Uncertainty principles compared for a cubic potential in three dimensions

A particle in three dimensions has H = −∇² + V with V = r³/2 + 9r² + 4r (ħ²/2m = 1). E₀ is its lowest energy with angular momentum ℓ = 1. Find which inequalities for the kinetic energy T bound E₀, and how well.

Bounds are rounded outwards (lower ones down, upper ones up). Gaps and percentages come from the rounded numbers as printed.

Writing ψ = rYf(r), with Y a spherical harmonic, makes f a radial function in 5 dimensions, with ∇²f = f″ + 4f′/r and weight r⁴.

The radial field r^q has divergence (q + 4)r^(q − 1), so Cauchy–Schwarz gives 4T⟨r^(2q)⟩ ≥ (q + 4)²⟨r^(q − 1)⟩². The power means ⟨r^k⟩^(1/k) grow with k.

Hardy, q = −1. T ≥ (9/4)⟨1/r²⟩, so H ≥ U = r³/2 + 9r² + 4r + 9/(4r²), and
  r²(U − 47/4) = r⁵/2 + 9r⁴ + 4r³ − 47r²/4 + 9/4 = r(r − 2/3)²(r²/2 + 29r/3 + 50/3) + (667/108)(r − 3/5)² + r/270 + 2/75 ≥ 0
gives E₀ ≥ 47/4 = 11.75.

Coulomb, q = 0. With s = 1/⟨1/r⟩, T ≥ 4/s², while ⟨r³⟩ ≥ s³, ⟨r²⟩ ≥ s² and ⟨r⟩ ≥ s. So ⟨H⟩ ≥ F = s³/2 + 9s² + 4s + 4/s², and
  s²(F − 123/8) = s⁵/2 + 9s⁴ + 4s³ − 123s²/8 + 4 = (s − 3/4)²(s³/2 + 39s²/4 + 587s/32 + 8247/5632) + (29241/5632)(s − 535/684)² ≥ 0
gives E₀ ≥ 123/8 = 15.375.

Intermediate, q = 1/2. With s = ⟨r⟩, ⟨1/√r⟩² ≥ 1/s and T ≥ 81/(16s²), while ⟨r³⟩ ≥ s³, ⟨r²⟩ ≥ s² and ⟨r⟩ = s. So ⟨H⟩ ≥ F = s³/2 + 9s² + 4s + 81/(16s²), and
  s²(F − 424/25) = s⁵/2 + 9s⁴ + 4s³ − 424s²/25 + 81/16 = (s − 4/5)²(s³/2 + 49s²/5 + 484s/25 + 968/125) + 5317/50000 ≥ 0
gives E₀ ≥ 424/25 = 16.96.

Heisenberg, q = 1. With s = √⟨r²⟩, T ≥ 25/(4s²). But ⟨r⟩ ≤ s points the wrong way for 4r, so the minimum of s³/2 + 9s² + 4s + 25/(4s²), about 18.86, is not shown to be a bound. Numerically it lies above E₀.

Upper bound. The mean energy of any trial state is at least E₀. The state f = e^(−a²r²/2) has ⟨rⁿ⁺²⟩/⟨rⁿ⟩ = (n + 5)/(2a²) and ⟨r⟩ = 8/(3√π·a), and kinetic energy 5a²/2. So ⟨H⟩ = 5a²/2 + 4/(√π·a³) + 45/(2a²) + 32/(3√π·a), which has a minimum near a = 1.86, and a = 11/6 gives E₀ ≤ 605/72 + 864/(1331√π) + 810/121 + 64/(11√π) < 18.746.

So 16.960 ≤ E₀ ≤ 18.746, a gap of 9.5% of the height above the bottom of the well. Numerically (uncertified) E₀ ≈ 18.7381. On the same scale the lower bounds 11.750, 15.375 and 16.960 miss it by 37%, 18% and 9.5%, and the upper by 0.042%.